Free energy of a spin-1/2 Heisenberg cluster on a 2×5 square grid

Quantum spins a, b, c, d, e, f, g, h, i, j of size 1/2 have H = ΣJ S·S′ = a·b + d·e + f·g + i·j − 2 (a·f + b·c + b·g + c·d + c·h + d·i + e·j + g·h + h·i). With ħ and Boltzmann's constant 1, bound F = −T ln Z at T = 1.

Bounds are rounded outwards (lower ones down, upper ones up), and the gaps between them come from the printed numbers.

There are 2¹⁰ = 1024 states. With X = S(S + 1) = 3/4, the means mₙ of Hⁿ over them are m₁ = 0, m₂ = ΣJ²XX′/3 = (4×(3/4)² + 9×4×(3/4)²)/3 = 15/2 and, with no triangles, m₃ = −ΣJ³XX′/6 = −(4×(3/4)² − 9×8×(3/4)²)/6 = 51/8. Exact integer traces give the next ones as 5025/32, 12675/32, 685611/128, 3083997/128.

Adding angular momenta, a·b ≥ −3/4, −2 a·f ≥ −1/2, −2 c·(b + d + h) ≥ −3/2, −2 g·(b + h) ≥ −1, d·e ≥ −3/4, −2 i·(d + h) ≥ −1, −2 e·j ≥ −1/2, f·g ≥ −3/4 and i·j ≥ −3/4, so H ≥ −15/2. Likewise a·b ≤ 1/4, −2 a·f ≤ 3/2, −2 c·(b + d + h) ≤ 5/2, −2 g·(b + h) ≤ 2, d·e ≤ 1/4, −2 i·(d + h) ≤ 2, −2 e·j ≤ 3/2, f·g ≤ 1/4 and i·j ≤ 1/4, so H ≤ 21/2.

Z/1024 is the mean over the spectrum of φ(x) = exp(−x), whose derivatives alternate in sign. A Gauss, Radau or Lobatto rule replaces the spectrum by a few weighted nodes with the same first K moments. It fixes none, one or both of those two ends as nodes, and the others are the roots of an orthogonal polynomial. By Hermite's remainder it overestimates Z if it has a node at −15/2, and otherwise underestimates it.
K = 2: Radau gives (2/17) φ(−15/2) + (15/17) φ(1) ≈ 212.7 + 0.3, so F ≥ −12.293.
   Radau gives (147/157) φ(−5/7) + (10/157) φ(21/2) ≈ 1.9126 + 2×10⁻⁶, so F ≤ −7.579.
K = 3: Lobatto gives (417/5872) φ(−15/2) + 0.8976 φ(43/190) + (245/7808) φ(21/2) ≈ 128.4 + 0.7 + 9×10⁻⁷, so F ≥ −11.793.
   Gauss, from the roots of 20x² − 17x − 150, gives 0.57668 φ(−2.3464) + 0.4233 φ(3.196) ≈ 6.025 + 0.017, so F ≤ −8.730.
K = 4: Radau, from the roots of 2940x² − 7585x − 16964, gives 0.02477 φ(−15/2) + 0.6842 φ(−1.437) + 0.2910 φ(4.017) ≈ 44.79 + 2.88 + 0.01, so F ≥ −10.796.
   Radau, from the roots of 5004x² + 2867x − 32444, gives 0.45896 φ(−2.8488) + 0.5318 φ(2.276) + 0.009258 φ(21/2) ≈ 7.925 + 0.055 + 3×10⁻⁷, so F ≤ −9.008.
K = 5: Lobatto, from the roots of x² − 1.057x − 6.115, gives 0.015401 φ(−15/2) + 0.58010 φ(−2.0002) + 0.3992 φ(3.057) + 0.005277 φ(21/2) ≈ 27.846 + 4.287 + 0.019 + 1×10⁻⁷, so F ≥ −10.402.
   Gauss, from the roots of 81376x³ − 183300x² − 1548005x + 855978, gives 0.270288 φ(−3.68477) + 0.6046 φ(0.5277) + 0.1251 φ(5.410) ≈ 10.767 + 0.357 + 0.001, so F ≤ −9.340.
K = 6: Radau, from the roots of x³ − 4.510x² − 13.20x + 23.54, gives 0.007061 φ(−15/2) + 0.3913 φ(−2.887) + 0.5226 φ(1.348) + 0.07903 φ(6.049) ≈ 12.77 + 7.02 + 0.14 + 0.0002, so F ≥ −9.924.
   Radau, from the roots of x³ − 0.14282x² − 17.814x − 3.1596, gives 0.20096 φ(−4.0566) + 0.5919 φ(−0.1779) + 0.2049 φ(4.377) + 0.002253 φ(21/2) ≈ 11.61 + 0.71 + 0.003 + 6×10⁻⁸, so F ≤ −9.442.

Twenty traces took 0.9 s. Gaps are relative to −T ln 1024 − F, which is 2.65 at the last row's midpoint, and some odd K are skipped.
K | F ≥ | F ≤ | gap
6 | −9.924 | −9.442 | 18%
7 | −9.758 | −9.528 | 8.7%
8 | −9.638 | −9.555 | 3.1%
9 | −9.604 | −9.571 | 1.2%
10 | −9.5857 | −9.5758 | 0.37%
12 | −9.57940 | −9.57851 | 0.034%
14 | −9.578846 | −9.578787 | 0.0022%
16 | −9.5788095 | −9.5788065 | 0.00011%
17 | −9.57880826 | −9.57880753 | 2.8×10⁻⁵%
For the lower bound at K = 6, the floor −6.22 from a certified diagonalization gives −9.734.

The susceptibility has χT = tr M²e^(−H/T)/Z, with M = ΣSᶻ. The same rules bound that trace, on the spectrum weighted by M², and it is divided by the opposite bound on Z. The mean of M² over all states is ΣX/3 = 5/2, that of M²H is (2/9)ΣJXX′ = −7/4, and higher powers of H give 69/4, −143/8, 18161/64, −15519/128. With K = 12:
T | F ≥ | F ≤ | χT ≥ | χT ≤
4 | −28.592 | −28.591 | 2.877 | 2.878
2 | −15.448 | −15.447 | 3.094 | 3.095
1 | −9.580 | −9.578 | 3.027 | 3.032
1/2 | −7.40 | −7.29 | 1.80 | 2.44
1/4 | −7.22 | −6.42 | 0.05 | no useful bound